The saturation field of the spin-½ XXZ bond-alternating chain

Each cell n ∈ ℤ has spins aₙ and bₙ of length ½ (ħ = 1), and

H = H₀ − h Sᶻ_total, with H₀ = Σₙ [aˣₙbˣₙ + aʸₙbʸₙ + 2 aᶻₙbᶻₙ − (bˣₙaˣₙ₊₁ + bʸₙaʸₙ₊₁) − 2 bᶻₙaᶻₙ₊₁].

Bracket h_sat, the least h at which the polarized state is a ground state.

Bounds and percentage ranges are rounded outwards (lower ends down, upper ends up). Excesses come from the printed numbers.

The polarized state has ⟨H₀⟩ = 2 × 1/4 − 2 × 1/4 = 0 per cell. A magnon (one spin lowered by a step) of momentum k costs an eigenvalue of h + T, where the Hermitian matrix T has

T_aa = 0, T_bb = 0, T_ab = 0.5 − 0.5 e^(−ik).

With u = cos k, det(h + T) = h² + 0.5u − 0.5. This is h² at k = 0 and (h − 1)(h + 1) at k = π. Over all k, the largest root in h occurs at k = π. Below it a magnon lowers the energy, so h_sat ≥ h₁ = 1, where det(h + T) = 0.5(u + 1).

For each spin let ν = ½ − Sᶻ and β = S⁺. Then, summing the quadratic form over sites, H = const + β†(h + T)β + V, with

V = Σₙ [2 ν(aₙ)ν(bₙ) − 2 ν(bₙ)ν(aₙ₊₁)].

At h = 1, with |A|² = A†A, β†(h + T)β = Σₙ [(1/2) |a⁺ₙ + b⁺ₙ|² + (1/2) |b⁺ₙ − a⁺ₙ₊₁|²]. Magnons attract through ν(bₙ)ν(aₙ₊₁), so h₁ might not suffice.

N magnons that change H₀ by E prove h_sat ≥ −E/N. On Bloch sums of the magnon pairs a₁a₂, a₁b₂, b₁a₂ and b₁b₂ with momentum 0, H₀ changes by [[0, 0.5, 0.5, 0], [0.5, 0, 0, 0.5], [0.5, 0, −2, 0.5], [0, 0.5, 0.5, 0]], with lowest level at most −2.2469, so h_sat ≥ 1.1234, above h₁. Each row below limits the span from the first magnon to the last, in sites ordered a₁, b₁, a₂, …, which cramps the larger N.

N | greatest span | states | momentum | mean span | h_sat ≥ | above h₁?
2 | 48 | 96 | 0 | 1.3 | 1.1547 | yes
3 | 24 | 552 | π | 6.1 | 1.1105 | yes
4 | 16 | 1120 | 0 | 8.8 | 1.1534 | yes
5 | 12 | 990 | π | 8.6 | 1.1263 | yes
6 | 12 | 1584 | 0 | 9.5 | 1.1453 | yes

The two magnons favour b₁a₂ (77%), a₁a₂ (7.4%) and b₁b₂ (7.4%), with the rest spread over other configurations.

From above, H is the sum of the translates of

K = aˣ₁bˣ₁ + aʸ₁bʸ₁ + 2 aᶻ₁bᶻ₁ − (bˣ₁aˣ₂ + bʸ₁aʸ₂) − 2 bᶻ₁aᶻ₂ − h[(1/2) (aᶻ₁ + aᶻ₂) + bᶻ₁],

whose polarized state lies below all its states with 1, 2 and 3 magnons beyond h ≈ 2.2361, 0.882 and 0.000, so h_sat ≤ 2.237. Longer runs of sites, and added terms that cancel between translates, give these upper bounds:

best cluster tried of each length | equal shares | best terms added | excess over 1.1547 | time
a₁b₁a₂ | 2.237 | 1.236 | 7.0% | 0.04 s
a₁…b₂ | 1.225 | 1.225 | 6.1% | 0.05 s
a₁…a₃ | 1.750 | 1.184 | 2.5% | 0.07 s
a₁…b₃ | 1.204 | 1.180 | 2.2% | 0.09 s
a₁…a₄ | 1.584 | 1.167 | 1.1% | 0.2 s
b₁…a₅ | 1.580 | 1.166 | 0.98% | 0.3 s
a₁…a₅ | 1.500 | 1.1613 | 0.57% | 2 s

So 1.1547 ≤ h_sat ≤ 1.1613, which exceeds h₁ by 15.4 to 16.2%. The lower bound comes from the row with N = 2 and greatest span 48, and the upper from the row a₁…a₅, by separate certificates that are not printed.

With coupling g on bᶻₙaᶻₙ₊₁, and 2, 3 and 4 magnons kept within spans of only 32, 16 and 10 sites, which can understate or hide their binding:

g | h₁ | reached at | from 2 to 4 magnons | best upper bound on b₁…a₅
−0.5 | 1.75 | k = π | not needed | 1.7501
−1 | 1.5 | k = π | not needed | 1.5001
−3 | 0.5 | k = π | 1.0914 (N = 2) | 1.0993